A moment hierarchy for spins 1/2 on a truncated tetrahedron with a bridging site beside each edge

All 30 sites have spin s = 1/2. H = Σ J Sᵢ·Sⱼ over 54 bonds:
J = 1 on the path 1–2–…–12, 1–11, 1–12, 1–13, 1–14, 1–15, 2–4, 2–13, 2–16, 2–17, 3–9, 3–16, 3–18, 3–19, 4–17, 4–18, 4–20, 5–7, 5–20, 5–21, 5–22, 6–12, 6–21, 6–23, 6–24, 7–22, 7–23, 7–25, 8–10, 8–25, 8–26, 8–27, 9–19, 9–26, 9–28, 10–27, 10–28, 10–29, 11–14, 11–29, 11–30, 12–15, 12–24, 12–30
It has 1.1×10⁹ states and 24 site symmetries. Enclose its ground-state energy E₀.

Bounds are rounded outwards (lower ones down, upper ones up). Gaps and percentages come from the printed bounds.

Luttinger–Tisza. As a matrix, J + diag(μ) ⪰ 0 for μ = 3 on {1…12} and 1 on {13…30}. Then H + ½Σ μSᵢ² is a sum of squares, and E₀ ≥ −½Σ μ s(s+1) = −½(12×3×0.75 + 18×1×0.75) ≥ −20.250. With s² instead, unentangled states have ⟨H⟩ ≥ −6.750.

Or split H into solvable pieces and their symmetry images, and add up the minima. S(A) sums the spins on the sites A:
  0.5 S(1,2,13)² ≥ 0.5×(1/2)×(3/2) = 0.375; likewise S(3,9,19)², S(4,5,20)², S(6,12,24)², S(7,8,25)² and S(10,11,29)²
  0.5 S(1,11,14)² ≥ 0.5×(1/2)×(3/2) = 0.375 [12 images]
Subtract the squares' s(s+1) terms, 27×0.75 = 20.25. So E₀ ≥ 6×0.375 + 12×0.375 − 20.25 = −13.5. Luttinger–Tisza's optimum would make 0.5 S(1,2,13)² ≈ 0.00, below its minimum.

Matrix-product states of spin 3 keeping 10, 30, 100 and 300 multiplets (25 s) certify E₀ ≤ −11.753, −11.933, −12.001 and −12.009. From below, minimize ⟨H⟩ over moments that obey ⟨O†O⟩ ≥ 0 for O in a growing span of operators, and two commutator conditions that any ground state meets. Quadratics are Sᵢ·Sⱼ, Sᵢ×Sⱼ and the symmetric traceless tensors SᵢᵃSⱼᵇ. Gaps are relative to the best trial energy, −12.009:
  the identity and the 30 spins, which is Luttinger–Tisza with the best μ (27 moments, <0.1 s): E₀ ≥ −20.250, gap 69%
  + quadratics on the 54 bonds (207 moments, 0.1 s): E₀ ≥ −13.473, gap 12%
  + quadratics on 174 pairs within distance 2 (1496 moments, 4 s): E₀ ≥ −12.817, gap 6.7%
  + ⟨[H, Sᵢ·Sⱼ×Sₖ]⟩ = 0 on connected sites (1496 moments, 4 s): E₀ ≥ −12.815, gap 6.7%
  + ⟨[O†, [H, O]]⟩ ≥ 0 on bonds (1496 moments, 6 s): E₀ ≥ −12.767, gap 6.3%
So −0.4256 ≤ E₀/30 ≤ −0.4003. Entanglement gains at least −6.75 + 12.009 = 5.259, and the enclosure's width, 0.758, is 14% of that.

The quadratics gain 7.433 in reaching −12.817. That bound falls to −13.081 (4% of the gain lost) without Sᵢ·Sⱼ, falls to −12.955 (2% of the gain lost) without Sᵢ×Sⱼ and falls to −12.822 (under 1% of the gain lost) without the tensors.

Uncertified mean ⟨Sᵢ·Sⱼ⟩ in the last relaxation (trial state in brackets), for 165 of the 435 pairs:
  distance 1: −0.026 (0.017) on 6 pairs like 1–2, −0.031 (0.044) on 12 pairs like 1–11, −0.344 (−0.344) on 12 pairs like 1–13, −0.338 (−0.355) on 24 pairs like 1–14
  distance 2: 0.011 (0.021) on 24 pairs like 1–3, 0.003 (−0.031) on 24 pairs like 1–16, 0.013 (−0.034) on 24 pairs like 1–24
  distance 3: −0.020 (0.017) on 12 pairs like 1–5
  distance 4: 0.027 (−0.033) on 24 pairs like 1–22
  distance 5: −0.029 (0.071) on 3 pairs like 13–25
The pieces' gap of 12% arises as the trial state's unrounded correlations give 0.5 S(1,2,13)² ≈ 0.46 against 0.375 and 0.5 S(1,11,14)² ≈ 0.46 against 0.375.

With ⟨H⟩ at most the trial energy, quadratics and commutators certify that in any ground state ⟨Sᵢ·Sⱼ⟩, averaged over the 12 pairs like 1–11, is in [−0.218, 0.149], which leaves its sign open. Likewise S(S+1) ≤ 46, so the total spin is at most 6.